The best shape of cluster for the t–J model on the rectangular lattice at n = 3/4

Spin-½ electrons move on an infinite two-dimensional lattice, and the operators c are projected so that no site is doubly occupied. The bond vectors, in the lattice basis, are of two types:
  α (chains): (1,0), with t = 1, J = 0.4
  β (between chains): (0,1), with t = 0.8, J = 0.26
Each site has four bonds.

  H = Σ_bonds [−t T_ij + J(S_i·S_j − (1/4) n_i n_j)],

with T_ij = Σ_σ (c†_iσ c_jσ + h.c.), n_i = n_i↑ + n_i↓ and S_i the spin at i. There are n = 3/4 electrons per site, and e is the ground-state energy per site.

Which of these clusters of seven sites gives the highest lower bound on e? Sites are named by position, so 10 is the site at (1,0).
  (a) 00 01 02 03 04 05 10
  (b) 00 01 02 03 04 05 12
  (c) 04 10 11 12 13 14 24
  (d) 02 10 11 12 22 32 42
  (e) 02 10 11 12 20 22 32
  (f) 01 11 20 21 22 31 41
  (g) 00 01 02 10 11 12 21
  (h) 01 02 10 11 12 21 22
  (i) 00 01 10 11 20 21 30

Bounds are rounded outwards (lower ones down, upper ones up). Gaps come from the printed numbers.

Averaging a ground state over the lattice's symmetries keeps its energy and gives equivalent terms equal means. So if a cluster operator h has the same total coefficient, for each type of term, as one cell of H − μ Σ n_i, then e − 0.75μ = ⟨h⟩, which is at least the lowest level λ of h over all sectors of particle number and Sᶻ. Each bound has its own best μ, and a cluster's means refer to a mixture of the lowest states of h with the right density. A cell has one α bond and one β bond, so with the sites numbered as listed, equal weights are:
cluster | bonds | shape | weight of a bond (α, β) | of a site
(a) | α 17, β 12 23 34 45 56 | path | 1, 1/5 | 1/7
(b) | α 37, β 12 23 34 45 56 | tree | 1, 1/5 | 1/7
(c) | α 16 67, β 23 34 45 56 | tree | 1/2, 1/4 | 1/7
(d) | α 14 45 56 67, β 23 34 | tree | 1/4, 1/2 | 1/7
(e) | α 14 25 46 67, β 23 34 | tree | 1/4, 1/2 | 1/7
(f) | α 12 24 46 67, β 34 45 | tree | 1/4, 1/2 | 1/7
(g) | α 14 25 36 57, β 12 23 45 56 | two 4-rings, one dangling site | 1/4, 1/4 | 1/7
(h) | α 14 25 46 57, β 12 34 45 67 | two 4-rings, one dangling site | 1/4, 1/4 | 1/7
(i) | α 13 24 35 46 57, β 12 34 56 | two 4-rings, one dangling site | 1/5, 1/3 | 1/7

Upper bounds come from trial states. Uncorrelated sites, filled at random, have energy −297/3200. A Fermi sea with one fixed spin direction on each site (a net spin of 0.38 per site) gives e ≤ −0.5930. Separate strips holding 7/8 of the bonds, in matrix-product states of bond dimension 120, give e ≤ −0.7025. A gap is the distance from a lower bound to −0.7025, relative to the energy −297/3200 + 0.7025 ≈ 0.6097 gained over the uncorrelated sites.

Each bound is at its best μ. N lists the particle numbers in one optimal mixture, with uncertified probabilities.
cluster | equal weights | optimized weights | gap | N | seconds
(a) | −1.3442 | −1.1403 | 72% | 5 (0.75), 6 (0.25) | 0.5
(b) | −1.3140 | −1.0931 | 64% | 5 (0.742), 6 (0.254), others (0.004) | 0.6
(c) | −1.1761 | −1.0347 | 54% | 4 (0.02), 5 (0.71), 6 (0.27) | 0.3
(d) | −1.1158 | −1.0247 | 53% | 5 (0.75), 6 (0.25) | 0.5
(e) | −1.1147 | −1.0232 | 53% | 5 (0.75), 6 (0.25) | 0.5
(f) | −1.0673 | −0.9557 | 42% | 5 (0.75), 6 (0.25) | 0.2
(g) | −0.9627 | −0.9033 | 33% | 5 (0.75), 6 (0.25) | 0.3
(h) | −0.9489 | −0.8951 | 32% | 5 (0.75), 6 (0.25) | 0.3
(i) | −0.9492 | −0.9013 | 33% | 5 (0.75), 6 (0.25) | 0.4

Cluster (h) is best either way. Here a cluster with more bonds always gives the better optimized bound. Reweighting helps (b) most, by 0.2209.

The weights of (a), at μ = 2.04, round to
  h = −T_17 − 0.29 T_12 − 0.25 T_23 − 0.18 T_34 − 0.07 T_45 − 0.01 T_56 + 0.4 S_1·S_7 + 0.16 S_1·S_2 + 0.11 S_2·S_3 − 0.01 S_3·S_4 − 0.1 n_1 n_7 − 0.17 n_1 n_2 + 0.1 n_2 n_3 + 0.01 n_3 n_4 + 0.01 n_4 n_5 − 0.015 n_5 n_6 − 0.59 n_1 − 0.24 n_2 − 0.37 n_3 − 0.2 n_4 − 0.05 n_5 + 0.01 n_6 − 0.6 n_7.
With 0, 1, 2, … electrons the lowest levels are about 0.00, −1.63, −2.30, −2.59, −2.669, −2.672, −2.670, −2.60. The proved minimum gives e ≥ −2.6716 + 2.04 × 0.75 = −1.1416. A separate certificate, not shown, has less rounded coefficients, and its own minimum over all particle numbers gives −1.1403.

The weights of (i), at μ = 1.65, round to
  h = −0.22 T_13 − 0.23 T_24 − 0.25 T_35 − 0.24 T_46 − 0.06 T_57 − 0.19 T_12 − 0.39 T_34 − 0.22 T_56 + 0.1 S_1·S_3 + 0.08 S_2·S_4 + 0.11 S_3·S_5 + 0.1 S_4·S_6 + 0.01 S_5·S_7 + 0.05 S_1·S_2 + 0.13 S_3·S_4 + 0.08 S_5·S_6 − 0.04 n_2 n_4 − 0.03 n_4 n_6 − 0.03 n_5 n_7 − 0.02 n_1 n_2 − 0.02 n_3 n_4 − 0.025 n_5 n_6 − 0.2 n_1 − 0.17 n_2 − 0.46 n_3 − 0.4 n_4 − 0.23 n_5 − 0.2 n_6 + 0.01 n_7.
The levels are about 0.00, −1.01, −1.65, −1.97, −2.122, −2.140, −2.138, −2.098. The proved minimum gives e ≥ −2.1398 + 1.65 × 0.75 = −0.9023. A separate certificate with less rounded coefficients gives −0.9013.

For (h), at μ = 1.66, h is the sum over rows of the coefficient times the average of the operators.
operators | equal share | mean at equal shares (uncertified) | optimized coefficient, rounded
T_ij on α bonds, total −1:
  T_14, T_46 | 1/2 | 0.50 | −0.56
  T_25, T_57 | 1/2 | 0.49 | −0.44
T_ij on β bonds, total −0.8:
  T_12, T_67 | 1/2 | 0.28 | −0.31
  T_34 | 1/4 | 0.43 | −0.11
  T_45 | 1/4 | 0.41 | −0.38
S_i·S_j on α bonds, total 0.4:
  S_1·S_4, S_4·S_6 | 1/2 | −0.06 | 0.27
  S_2·S_5, S_5·S_7 | 1/2 | −0.13 | 0.13
n_i n_j on α bonds, total −0.1:
  n_1 n_4, n_4 n_6 | 1/2 | 0.40 | −0.03
  n_2 n_5, n_5 n_7 | 1/2 | 0.44 | −0.07
S_i·S_j on β bonds, total 0.26:
  S_1·S_2, S_6·S_7 | 1/2 | −0.37 | 0.11
  S_3·S_4 | 1/4 | −0.12 | 0.03
  S_4·S_5 | 1/4 | −0.05 | 0.12
n_i n_j on β bonds, total −0.065:
  n_1 n_2, n_6 n_7 | 1/2 | 0.61 | −0.01
  n_3 n_4 | 1/4 | 0.47 | −0.055
  n_4 n_5 | 1/4 | 0.34 | 0
n_i, total −1.66:
  n_1, n_6 | 2/7 | 0.79 | −0.41
  n_2, n_7 | 2/7 | 0.78 | −0.35
  n_3 | 1/7 | 0.88 | −0.01
  n_4 | 1/7 | 0.58 | −0.49
  n_5 | 1/7 | 0.63 | −0.4
The levels are about 0.00, −1.03, −1.64, −1.93, −2.08, −2.141, −2.141, −2.098. The proved minimum gives e ≥ −2.1413 + 1.66 × 0.75 = −0.8963. A separate certificate with less rounded coefficients gives −0.8951. Equal weights let ⟨S_4·S_5⟩ exceed ⟨S_1·S_2⟩ by 0.32, and the optimum brings both to about −0.07.

The gap 0.1926 of (h) splits among the terms of H by the difference of their uncertified means:
term | coefficient per site | mean in the bound | in the best trial state | part of the gap
T_ij on α bonds | −1 | 0.4120 | 0.3173 | 0.0947
T_ij on β bonds | −0.8 | 0.3694 | 0.2719 | 0.0780
S_i·S_j on α bonds | 0.4 | −0.2087 | −0.1483 | 0.0242
Three smaller terms, not listed, make up −0.0045. These approximate parts add up to 0.1924.

Two shapes can share H, each adding its own λ. Pairing (h) with (a), (b), (c), (d), (e), (f), (g) or (i) gains nothing at this precision.

Result: −0.8951 ≤ e ≤ −0.7025, a gap of 32%. The lower bound comes from the separate certificate for cluster (h). The best mean-field energy found, −0.5930, is too high by 0.1095 to 0.3021.

With J set to zero, the optimized bounds become (a) −0.8629, (b) −0.8484, (c) −0.8379, (d) −0.8177, (e) −0.8158, (f) −0.7841, (g) −0.7419, (h) −0.7400 and (i) −0.7567, so the lead is unchanged.